Temple and Schur bounds for Cr₃Mn as a square

Sites 1, 3, 4 are Cr³⁺ (s = 3/2); site 2 is Mn²⁺ (s = 5/2). H = Σ J Sᵢ·Sⱼ over 4 bonds (model values, cm⁻¹):
J = 12 on 1–4
J = 10 on 3–4
J = 9 on 2–3
J = 6 on 1–2
Bound E(S), the lowest energy of total spin S, and find the ground state's spin.

Bounds are rounded outwards (lower ones down, upper ones up), and the squared elements w and the terms of Schur's sum are rounded up. Errors and differences come from the printed numbers.

With S(…) summing spins, H is H₀ = 9 S(1,3)·S(2,4) plus V = −3 S₁·S₂ + 3 S₁·S₄ + S₃·S₄. If S(1,3) and S(2,4) have spins a and b, H₀ has Kambe's levels ε = −4.5 a(a+1) − 4.5 b(b+1) + 4.5 S(S+1). Piece by piece,
  S₄·S(1,3) ≥ −(3/2)×(3 + 1) = −6
  −3 S₁·S₂ ≥ −3×(3/2)×(5/2) = −11.25
  2 S₁·S₄ ≥ −2×(3/2)×(3/2 + 1) = −7.5
Pairs in several pieces get their full J: 2 + 1 = 3 on 1–4. So V ≥ −6 − 11.25 − 7.5 = −24.75.

By Weyl, a sector's nth level is at least its nth ε − 24.75; ρ is this bound for n = 2. Its first Kambe state has ⟨H⟩ = η ≥ E, where each bond of V adds J × projection factors × the dot product of the groups it joins. V's squared elements w to other states follow from 6j symbols, and only nonzero ones are listed. Temple gives E ≥ η − Σw/(ρ − η) if η < ρ. The Schur complement gives E ≥ L if L < ρ and Σ w/(ε − 24.75 − L) ≤ η − L.

S = 1, 9 multiplets: (a, b) = (3, 4) at ε = −135, (3, 3) at −99, (2, 3) at −72, (3, 2) at −72, …
  η = −135 − 3×(1/2)×(5/8)×(−15) + 3×(1/2)×(3/8)×(−15) + 1×(1/2)×(3/8)×(−15) = −132.1875, and ρ = −123.75.
  To (3, 3) at −99: w = (−3 − 3 − 1)²×405/1792 < 11.075
  To (2, 3) at −72: w = (−3 − 3 + 1)²×405/448 < 22.601
  Temple: E ≥ −132.1875 − 33.676/8.4375 ≥ −136.179.
  Schur: L = −133.889 works, as 11.075/10.139 + 22.601/37.139 ≤ 1.09232 + 0.60856 = 1.70088 ≤ 1.7015.

S = 2, 12 multiplets: (a, b) = (3, 4) at ε = −117, (2, 4) at −90, (3, 3) at −81, (2, 3) at −54, …
  η = −117 − 3×(1/2)×(5/8)×(−13) + 3×(1/2)×(3/8)×(−13) + 1×(1/2)×(3/8)×(−13) = −114.5625, and ρ = −114.75.
  To (2, 4) at −90: w = (−5×3 + 3×3 − 3×1)²×5/128 < 3.1641
  To (3, 3) at −81: w = (−3 − 3 − 1)²×1125/1792 < 30.762
  To (2, 3) at −54: w = (−3 − 3 + 1)²×675/896 < 18.834
  Temple fails, as η ≥ ρ.
  Schur: L = −118.356 works, as 3.1641/3.606 + 30.762/12.606 + 18.834/39.606 ≤ 0.87746 + 2.44027 + 0.47554 = 3.79327 ≤ 3.7935.

S = 0, 3 multiplets: (a, b) = (3, 3) at ε = −108, (2, 2) at −54, (1, 1) at −18.
  η = −108 − 3×(1/2)×(17/24)×(−12) + 3×(1/2)×(7/24)×(−12) + 1×(1/2)×(7/24)×(−12) = −102.25, and ρ = −78.75.
  To (2, 2) at −54: w = (−3 − 3 + 1)²×8/5 = 40
  Temple: E ≥ −102.25 − 40/23.5 ≥ −103.953.
  Schur: L = −103.845 works, as 40/25.095 ≤ 1.594 ≤ 1.595.

S = 3, 12 multiplets: (a, b) = (3, 4) at ε = −90, (2, 4) at −63, (3, 3) at −54, (1, 4) at −45, …
  η = −90 − 3×(1/2)×(5/8)×(−10) + 3×(1/2)×(3/8)×(−10) + 1×(1/2)×(3/8)×(−10) = −88.125, and ρ = −87.75.
  To (2, 4) at −63: w = (−5×3 + 3×3 − 3×1)²×11/128 < 6.961
  To (3, 3) at −54: w = (−3 − 3 − 1)²×495/448 < 54.15
  To (2, 3) at −27: w = (−3 − 3 + 1)²×495/896 < 13.82
  Temple: E ≥ −88.125 − 74.931/0.375 ≥ −287.941, worse than Weyl's −114.75.
  Schur: L = −93.39 works, as 6.961/5.64 + 54.15/14.64 + 13.82/41.64 ≤ 1.2343 + 3.6988 + 0.3319 = 5.265 ≤ 5.265.

Diagonalization certifies −132.85417 ≤ E(1) ≤ −132.85416. Errors from that upper end, relative to η − E ≈ −132.1875 + 132.85416 = 0.66666, with Schur and Ritz keeping the lowest Kambe states exactly:
  Weyl: ≥ −159.75 (4034%)
  Temple: ≥ −136.179 (499%)
  1 state: ≥ −133.889 (155%), ≤ −132.1875 (100%)
  2 states: ≥ −133.136 (42%), ≤ −132.473 (57%)
  4 states: ≥ −132.8588 (0.70%), ≤ −132.842 (1.8%)
  5 states: ≥ −132.8555 (0.20%), ≤ −132.8502 (0.59%)
  8 states: ≥ −132.85418 (<0.01%), ≤ −132.85413 (<0.01%)

For other spins Weyl gives E(4) ≥ −78.75 from (3, 4), E(5) ≥ −33.75 from (3, 4), E(6) ≥ 20.25 from (3, 4), and no less for the rest. So S = 1 is lowest, by between −118.356 + 132.85416 = 14.49816 and −114.5625 + 132.85417 = 18.29167 cm⁻¹.